Glauber dynamics of the hard-core gas on the square lattice with diagonals

Every site of the square lattice with diagonals (each site has 4 axial bonds and 4 diagonal bonds) has a particle (●) or none (○). A configuration's weight has a factor 0 per bond with both ends occupied and 1/5 per particle. At rate 1 each site is redrawn given the rest. Bound the generator's least nonzero decay rate Δ, for all large periodic systems whose sides are multiples of 6 cells.

All bounds and ranges are rounded outwards (lower limits down, upper ones up). The percentage width comes from the printed bounds.

Dobrushin's bound. A one-site difference between two coupled copies heals at rate 1. It spreads to a neighbour no faster than its influence, the total variation by which it changes that neighbour's law. So Δ ≥ 1 − Σ influence. Throughout, outside neighbours are treated as independent, even if shared or adjacent, which only adds cases. A site's law, as one neighbour (the partner) changes, with one row for each value of its odds:
other neighbours | odds ●:○ without the partner | P(●) if the partner is ●, ○ | influence
axial bond:
axial ●●●, diagonal ●●●● | 0:1 | 0, 0 | 0
axial ○○○, diagonal ○○○○ | 1:5 | 0, 1/6 | 1/6
diagonal bond:
axial ●●●●, diagonal ●●● | 0:1 | 0, 0 | 0
axial ○○○○, diagonal ○○○ | 1:5 | 0, 1/6 | 1/6
Here 1 − (4·1/6 + 4·1/6) is −1/3, so it fails.

Pairs. Minus the generator is a sum H of projectors hₓ = 1 − (conditional average over site x), which commute unless adjacent, so H² ≥ H + Σ{h,h′} over bonds. Also {h,h′} ≥ −c(h + h′), with c the two sites' maximal correlation given the rest. The largest distinct values:
bond | their odds without each other | joint weights | c²
axial | 1:5, 1:5 | [[0,1], [1,5]] | 1²/(1·6·1·6) = 1/36
diagonal | 1:5, 1:5 | [[0,1], [1,5]] | 1²/(1·6·1·6) = 1/36
So the largest c on each bond equals the largest influence, and this gains nothing on Dobrushin.

Clusters. A semidefinite program shares the products in H² among the bonds and the connected sets of k sites, so that each set's Σb{h,h′} + Σah is ≥ 0 for every boundary. Then Δ ≥ 1 − Σa, summed over the sets that contain a site.
k | shapes | boundary cases | Δ ≥ (each a constant) | Δ ≥ (each a depends on the neighbours) | unknowns in the latter | seconds
2 | 2 | 4 | fails (≈ −0.33) | fails (≈ −0.33) | 2 | 0.01
3 | 4 | 26 | 0.249 | 0.249 | 20 | 0.02
4 | 15 | 159 | 0.385 | 0.385 | 103 | 0.1
Without the positive products of non-neighbours, k = 4 gives 0.345.

Upper bound. Δ ≤ ⟨H²⟩/⟨H⟩ for any test function. Take Σεₓuₓ, with u = 1, 0 on ●, ○ and ε having phases in multiples of π/3 whose differences have mean cosine 0 on axial bonds and −1 on diagonal bonds (averaging over the pattern's symmetric images gives every such bond that mean). With dₓ = hₓuₓ, the ratio is 1 + 2Σ_bonds Re(ε*ε′)⟨dd′⟩/Σ_sites |ε|²⟨d²⟩. Each average lies between its extremes over all boundary conditions of a surrounding patch:
patch | ⟨d²⟩ | ⟨dd′⟩ axial | ⟨dd′⟩ diagonal | Δ ≤
14 sites (0.06 s) | 0.047 to 0.139 | 0.0053 to 0.0199 | 0.0042 to 0.0199 | 0.880
20 sites (0.9 s) | 0.047 to 0.105 | 0.0053 to 0.0183 | 0.0042 to 0.0161 | 0.840
Per cell, the last is 1 + (−4·0.0042)/(0.105). So 0.385 ≤ Δ ≤ 0.840, a width of 54% of the upper bound.